Branching on symmetry in a 2-RDM bound: 8 electrons in 7 orbitals of carbonyl ylide with its C3–H7 bond stretched to 2.40 Å

Carbonyl ylide (C₂H₄O, SMILES C=[O+][CH2-], with its heavy atoms numbered from the left), with its C3–H7 bond stretched from 1.07 to 2.40 Å. Bond lengths in Å: C1–O, O–C3 1.29. We keep 8 electrons in 7 localized RHF/6-31G orbitals, and freeze the other 16. Filled in the mean field: 1 = σ(O–C3), 2 = σ(C3–H7), 3 = π(C1–O–C3), 4 = p(C1) − p(C3). Empty: 5 = π*(C1–O–C3), 6 = σ*(C3–H7), 7 = σ*(O–C3).

H = Σ h_pq E_pq + ½ Σ (pq|rs)(E_pq E_rs − δ_qr E_ps), where E_pq = a_p†a_q + b_p†b_q, and a and b annihilate up and down electrons. Our bounds are for this finite model, defined by these rounded integrals, with h_pq = h_qp, (pq|rs) = (qp|rs) = (rs|pq) and all others zero. Repulsion integrals under 12 were replaced by their mean field. All energies are in millihartree.
h11 = −4619, h22 = −2368, h33 = −3561, h44 = −2549, h55 = −2791, h66 = −2437, h77 = −3060, h12 = −57, h16 = 65, h17 = −210, h26 = −605, h27 = 81, h34 = 212, h35 = 442, h45 = 314, h67 = 117
(11|11) = 883, (11|22) = 302, (11|33) = 609, (11|44) = 381, (11|55) = 489, (11|66) = 359, (11|77) = 726, (22|22) = 424, (22|33) = 239, (22|44) = 254, (22|55) = 253, (22|66) = 441, (22|77) = 331, (33|33) = 598, (33|44) = 355, (33|55) = 470, (33|66) = 275, (33|77) = 520, (44|44) = 386, (44|55) = 388, (44|66) = 280, (44|77) = 387, (55|55) = 446, (55|66) = 288, (55|77) = 462, (66|66) = 486, (66|77) = 390, (77|77) = 686
(13|13) = 63, (14|14) = 14, (15|15) = 22, (16|16) = 15, (17|17) = 170, (24|24) = 12, (26|26) = 176, (27|27) = 16, (34|34) = 54, (35|35) = 119, (37|37) = 23, (45|45) = 140, (46|46) = 13, (47|47) = 17, (57|57) = 26, (67|67) = 28
(11|16) = −34, (11|17) = 115, (11|26) = 131, (11|27) = −28, (11|34) = −61, (11|35) = −140, (11|45) = −71, (11|67) = −50, (22|16) = 18, (22|17) = −43, (22|34) = −52, (22|45) = −86, (33|16) = −27, (33|17) = 117, (33|26) = 83, (33|27) = −19, (33|35) = −151, (33|67) = −33, (44|17) = −24, (44|26) = 95, (44|35) = 26, (55|16) = −14, (55|17) = 41, (55|26) = 96, (55|35) = −52, (55|67) = −16, (66|16) = 19, (66|17) = −48, (66|26) = 12, (66|34) = −61, (66|45) = −100, (77|16) = −20, (77|17) = 29, (77|26) = 149, (77|27) = −12, (77|34) = −73, (77|35) = −84, (77|45) = −107, (77|67) = −27
(12|17) = −13, (12|26) = 15, (13|14) = −20, (13|15) = −23, (13|37) = 18, (13|47) = 14, (13|57) = −34, (14|47) = −14, (14|57) = 15, (15|37) = −21, (16|17) = −25, (16|35) = 16, (17|26) = −33, (17|34) = 31, (17|35) = −97, (17|45) = 55, (17|67) = −19, (24|46) = 12, (26|34) = −30, (26|45) = −50, (27|67) = 20, (34|45) = 84, (35|67) = 19, (47|57) = −15

We want a narrow window on the energy E of the lowest singlet. Does symmetry help more than further positivity conditions? The variational 2-RDM (two-electron reduced density matrix) lower bound, or bootstrap, is a semidefinite program. Its unknowns are the one- and two-body moments (expectation values), and it minimizes ⟨H⟩ under conditions that the true state meets. The moments that it finds, the minimizer, need not be those of any state. They can be taken real, and averaged over spin rotations and the changes of orbitals' signs that leave H unchanged. We start with the sum rules ⟨N⟩ = 8, ⟨E_pq N⟩ = 8⟨E_pq⟩ and ⟨S²⟩ = 0, and with ⟨O†O⟩ ≥ 0 for every O that removes two electrons (the P condition), adds two (Q) or moves one (G). Our plan from the start is to branch on a symmetry. In the first step we compare that with some cheap conditions, and then we set a target for the gap. At each later step we try further conditions, going on to larger ones, up to a limit, if none gains much. We shortlist them by their results, and from that list keep the cheapest that meets the target, or else the cheapest that gains at least two thirds as much as the best.

For orbital 1, say, α1 = a1†a1, β1 = b1†b1, α1′ = 1 − α1, n1 = E11, m1 = 2 − n1, S1 is its spin, and z1, s1 and d1 project on zero, single and double occupation. A configuration lists the number of electrons in each orbital. The upper bound comes from a trial state, here the lowest singlet eigenvector, at −15790.481. Its main configurations, with their weights rounded down, are 2222000 76.1%, 2022020 11.5%, 2220200 8.4%, 2020220 1.3%, 2202200 0.49%, 1212101 0.44%. Numbers are computed in floating point unless they are called proved. Proved bounds are rounded outwards. Unproved energies and gains can be off by 1 in their last digit, as we round them so that they add up. Working uses the printed numbers, an expectation value given without working uses the unrounded moments, and a 0 may be a small number rounded.

Step 1. P, Q and G give −15800.705, which leaves a gap of 10.224. We show a few of the moments, rounded, in units of 10⁻⁴. We mostly pick ones that differ a lot from the trial state's, or that a test below depends on.
moment | meaning | trial state | minimizer
d6 | σ*(C3–H7) doubly occupied | 1330 | 1323
m4 | holes in orbital 4 | 2040 | 2430
m2n6 | holes in σ(C3–H7) times electrons in σ*(C3–H7) | 5334 | 5474
S4·S6 | spin correlation of orbital 4 and σ*(C3–H7) | 1 | −157
S5·S6 | spin correlation of π*(C1–O–C3) and σ*(C3–H7) | −2 | −134
E53 | an electron from π(C1–O–C3) to π*(C1–O–C3) | −555 | −428
E62E54 | electrons from σ(C3–H7) to σ*(C3–H7) and from orbital 4 to π*(C1–O–C3) | 993 | 1931
Against the trial state, the minimizer changes the terms of H that move no electrons by +10.49. Among the others, it saves most on moving two electrons from σ(C3–H7) and orbital 4 to π*(C1–O–C3) and σ*(C3–H7) (−9.38), then an electron from π(C1–O–C3) to π*(C1–O–C3) (−4.11), then two electrons from σ(O–C3) and π(C1–O–C3) to π*(C1–O–C3) and σ*(O–C3) (−3.57).

To find the numbered tests, we scan thousands of simple inequalities at the minimizer, and pick a few that it breaks, favouring short ones with a large estimated gain.

(1) X = n6 − m2, the electrons in σ(C3–H7) and σ*(C3–H7) less 2, takes integer values, so X² ≥ X.
⟨X⟩ = ⟨n6 − m2⟩ = 3086 − 2749 = 337
⟨X²⟩ = ⟨m2 + n6 + 2 z2 + 2 d6 − 2 m2n6⟩ = 2749 + 3086 + 2(1330) + 2(1323) − 2(5474) = 193
⟨½X(X − 1)⟩ = ½(193) − ½(337) = −72, which is impossible. The trial state gives 6.6.

Erdahl's T1 condition is ⟨O†O + OO†⟩ ≥ 0 for any sum O of products of three annihilators. The three-body terms cancel. T2 is like T1, but for products of a creator followed by two annihilators. Braces limit O to some orbitals. Three sets in braces give the orbitals for each of O's three factors. Doublet or quartet limits O to that spin. We can ask that a few orbitals have a positive reduced density matrix, with only the electron numbers and spins that the other orbitals can complete. Its higher moments are new unknowns, shared with any other condition on those orbitals.
A condition's cost is its number of Lagrange multipliers: one for an equation or inequality, and r(r + 1)/2 for each spin block with r rows, which makes 3724 for P, Q and G. Its least eigenvalue is that of its matrix at the current minimizer, in the moments' units, with a row for each distinct product of operators. Its gain is the rise in the bound when we add it and solve again. A density matrix has a row for each allowed state. Higher moments are chosen to make the least eigenvalue as large as possible, even where kept conditions share them.
To search for good orbitals for a type of condition, we estimate the gains of many choices, solve with up to three of the most promising, and list the best. Other candidates may just take the orbitals of a numbered test. In all we solve with 11 conditions, and list 5.
condition | cost | least eigenvalue | gain
(1) alone | 1 | – | 0.195
density matrices of {2,4,6}, {2,5,6} and {3,4,5} | 315 | −9.3 | 2.646
T2 on {2,4,6} | 423 | −128 | 0.583
quartet T2 on {2,4,5,6}†{1,4,6,7}{2,4,6,7} | 820 | −170 | 1.318
T1 on {1,2,4}{4,5,6}{4,6,7} | 861 | −169 | 1.629

Now consider symmetry. Every term of H changes the number of electrons in {3,4,5} by an even amount, so an eigenstate can be taken to have a definite parity there, which is that of the number of singly occupied orbitals.
{3,4,5} is even in the trial state, which requires four inequalities. The minimizer does worst on s3 − s4 + s5 ≥ 0, with ⟨s3 − s4 + s5⟩ = 117 − 410 + 311 = 18, which passes this test.

We can add the density matrix of such a set with both parities, or branch: solve once with only its even states and once with only its odd ones, and take the lower of the two bounds.
orbitals | both parities | even | odd | gain
{3,4,5} | −15799.276 | −15798.807 | −15731.681 | 1.898
As planned, we branch on {3,4,5}, which gains less than the best of the conditions above, even though we put a low cap on their cost. The density matrix with both parities already gives 1.429 of that gain. Adding all of T1 instead would gain 5.340 at a cost of 6958. The odd branch is already above the trial state, so only the even one needs more work, and its gap is 8.326. We set a target of 0.7. From now on, a density matrix keeps only the states that can occur in that branch.

Step 2.
moment | meaning | trial state | minimizer
d7 | σ*(O–C3) doubly occupied | 36 | 63
m1n6 | holes in σ(O–C3) times electrons in σ*(C3–H7) | 69 | 292
m2m4 | holes in σ(C3–H7) times holes in orbital 4 | 582 | 237
S1·S5 | spin correlation of σ(O–C3) and π*(C1–O–C3) | 13 | 33
E62E54 | electrons from σ(C3–H7) to σ*(C3–H7) and from orbital 4 to π*(C1–O–C3) | 993 | 1837

(2) W = 2 S1·S7 + S5·S7 vanishes unless σ*(O–C3) has an unpaired electron. If only orbital 1 has one too, W ≥ −3/2, and if only 5 has, W ≥ −¾. If both have, W is ¾ in the quartet and −¾ ± ½√3 in the doublets. So, rounding down, W ≥ −(13/8) s7.
⟨(13/8) s7 + 2 S1·S7 + S5·S7⟩ = (13/8)(73) + 2(−56) + (−38) ≈ −31, which is impossible. The trial state gives 12.7.

(3) The spin of π*(C1–O–C3) can couple to σ(O–C3) only while that holds one electron, and S1·S5 is −¾ in a singlet and ¼ in a triplet. So S1·S5 ≤ ¼ s1.
⟨¼ s1 − S1·S5⟩ = ¼(96) − 33 = −9, which is impossible. The trial state gives 11. Mixing in 9/20 ≈ 45% of the trial state would repair it, so alone it can close at most that much of the gap.

T2′ extends T2 by letting each of its two squares add its own single annihilators, on any of the same orbitals, to O.
We solve with 33 conditions, and list 12. From a long list like this one we also drop some at random, but never the best of all.
condition | cost | least eigenvalue | gain
(3) alone | 1 | – | 0.055
(3) for every choice of orbitals | 42 | – | 0.070
density matrix of {1,5,7} | 105 | −1.4 | 0.227
density matrices of {1,2,7}, {2,4,6} and {2,5,6} | 315 | −10 | 1.191
T2 on {2,4,6} | 423 | −98 | 0.489
density matrix of {1,2,6,7} | 462 | −3.6 | 1.332
T1 on {1,2,4}{4,5,6}{4,6,7} | 861 | −104 | 1.232
T1 on {1,2,4,5,6} | 875 | −145 | 1.236
density matrices of {1,2,5,6} and {1,2,6,7} | 1328 | −3.6 | 2.006
T2′ on {2,4,5,6}†{2,6}{2,4,5,6} | 1806 | −184 | 1.370
T1 on {1,2,4,5,6,7} | 2695 | −150 | 2.202
T2 on {1,2,4,5,6}†{2,5,6}{2,4,5,6} | 3315 | −181 | 1.368
We keep the density matrices of {1,2,5,6} and {1,2,6,7}, and the gap falls to 6.320.

Step 3.
moment | meaning | trial state | minimizer
m1n7 | holes in σ(O–C3) times electrons in σ*(O–C3) | 226 | 268
m2m4 | holes in σ(C3–H7) times holes in orbital 4 | 582 | 176
m3n7 | holes in π(C1–O–C3) times electrons in σ*(O–C3) | 65 | 132
m4n6 | holes in orbital 4 times electrons in σ*(C3–H7) | 591 | 272
E62E54 | electrons from σ(C3–H7) to σ*(C3–H7) and from orbital 4 to π*(C1–O–C3) | 993 | 1729

(4) X = α1′ + α3′ − α7 takes integer values, so X(X − 1) ≥ 0.
⟨½X(X − 1)⟩ = ⟨α7 + α1′α3′ − α1′α7 − α3′α7⟩ = 96 + 9 − 88 − 26 = −9, which is impossible. The trial state gives 3.1. So alone it can close at most 9/12.1 ≈ 74% of the gap.

We solve with 11 conditions, and list 9.
condition | cost | least eigenvalue | gain
(4) alone | 1 | – | 0.159
(4) for every choice of orbitals | 35 | – | 0.183
density matrices of {1,3,7}, {1,4,7}, {2,3,6} and {2,4,6} | 420 | −2.7 | 0.767
T2′ on {3,5,6}†{2,6}{1,2,4,6} | 1296 | −47 | 0.337
T1 on {1,2,4,5,6,7} | 2695 | −45 | 0.746
T2 on {2,3,4,5,6}†{2,6}{2,3,4,6,7} | 3870 | −92 | 1.198
quartet T2 on {1,3,4,5,7}†{1,3,4,5,6,7}{2,3,4,5,6,7} | 5565 | −61 | 2.293
all of T1 | 6958 | −64 | 2.250
T2 on {1,2,3,4,5,6,7}†{4,6,7}{2,3,4,6} | 11886 | −70 | 1.104
We keep quartet T2 on {1,3,4,5,7}†{1,3,4,5,6,7}{2,3,4,5,6,7}, and the gap falls to 4.027.

Step 4.
moment | meaning | trial state | minimizer
m2m4 | holes in σ(C3–H7) times holes in orbital 4 | 582 | 351
m4n6 | holes in orbital 4 times electrons in σ*(C3–H7) | 591 | 397
n5n6 | electrons in π*(C1–O–C3) times electrons in σ*(C3–H7) | 639 | 462
E62E45 | electrons from σ(C3–H7) to σ*(C3–H7) and from π*(C1–O–C3) to orbital 4 | −646 | −1000
E62E54 | electrons from σ(C3–H7) to σ*(C3–H7) and from orbital 4 to π*(C1–O–C3) | 993 | 1543
Against the trial state, the minimizer changes the terms of H that move no electrons by +5.31. Among the others, it saves most on moving two electrons from σ(C3–H7) and orbital 4 to π*(C1–O–C3) and σ*(C3–H7) (−5.50).

(5) This tests the amplitude for moving two electrons from σ(C3–H7) and π*(C1–O–C3) to orbital 4 and σ*(C3–H7) with the T1 operators u = a2a5b6, v = b2a5a6 and w = a4a6b6, writing (u,v) for ⟨u†v + vu†⟩.
(u,u) = ⟨α2α5β6 + α2′α5′β6′⟩ = ⟨α2′ − α2′α5 − α2′β6 + α5β6⟩ = 1379 − 111 − 1356 + 120 = 32
(v,v) = ⟨β2α5α6 + β2′α5′α6′⟩ = ⟨β2′ − β2′α5 − β2′α6 + α5α6⟩ = 1379 − 112 − 1356 + 111 = 22
(w,w) = ⟨α4α6β6 + α4′α6′β6′⟩ = ⟨α4′ − α4′α6 − α4′β6 + α6β6⟩ = 1042 − 98 − 101 + 1363 = 2206
(u,v) = ⟨−a2†b6†b2a6⟩ = −17
(u,w) = ⟨a4†a6†a5a2⟩ = 285
(v,w) = ⟨a4†b6†b2a5⟩ = −215
For O = 5u − 4v − w, (O,O) = 25(32) + 16(22) + 2206 − 40(−17) − 10(285) + 8(−215) = −532, which is impossible. The trial state gives 591. So alone it can close at most 532/1123 ≈ 47% of the gap.

We solve with 10 conditions, and list 8.
condition | cost | least eigenvalue | gain
(5) alone | 1 | – | 0.054
density matrices of {1,2,3}, {2,4,5}, {2,4,6} and {4,5,6} | 420 | −2.5 | 0.177
density matrix of {2,4,5,6} | 861 | −2.2 | 0.757
T2 on {2,4,5,6} | 2380 | −70 | 0.369
quartet T2 on {1,2,3,4,7}†{1,3,4,5,6,7}{2,3,4,5,6,7} | 5565 | −40 | 0.229
all of T1 | 6958 | −67 | 0.916
all of T2 | 69874 | −91 | 3.374
all of T2′ | 74781 | −115 | 3.374
We keep all of T2, and the gap falls to 0.653.

That meets the target. Without branching, the same additions and the density matrix of {3,4,5} with both parities would leave 0.677. For comparison, the even branch would leave 4.497 with all of T1 at a cost of 6958, or 0.666 with all of T2′ at a cost of 74781.

For the conditions that we kept, the Lagrange multipliers write H as a constant plus terms with nonnegative expectation values (a sum-of-squares certificate, too long to print). Rounding them and the trial state, checking in exact arithmetic and rounding the result outwards proves that the odd branch is at least −15731.682, and that −15791.135 ≤ E ≤ −15790.481.
Evaluating the certificate in the trial state shows where the remaining gap is, rounded so as to add up: 0.009 in Q, 0.124 in G, 0.009 in the density matrix of {3,4,5}, 0.009 in the density matrices of {1,2,5,6} and {1,2,6,7} and 0.502 in all of T2. The other conditions have under 0.001 each.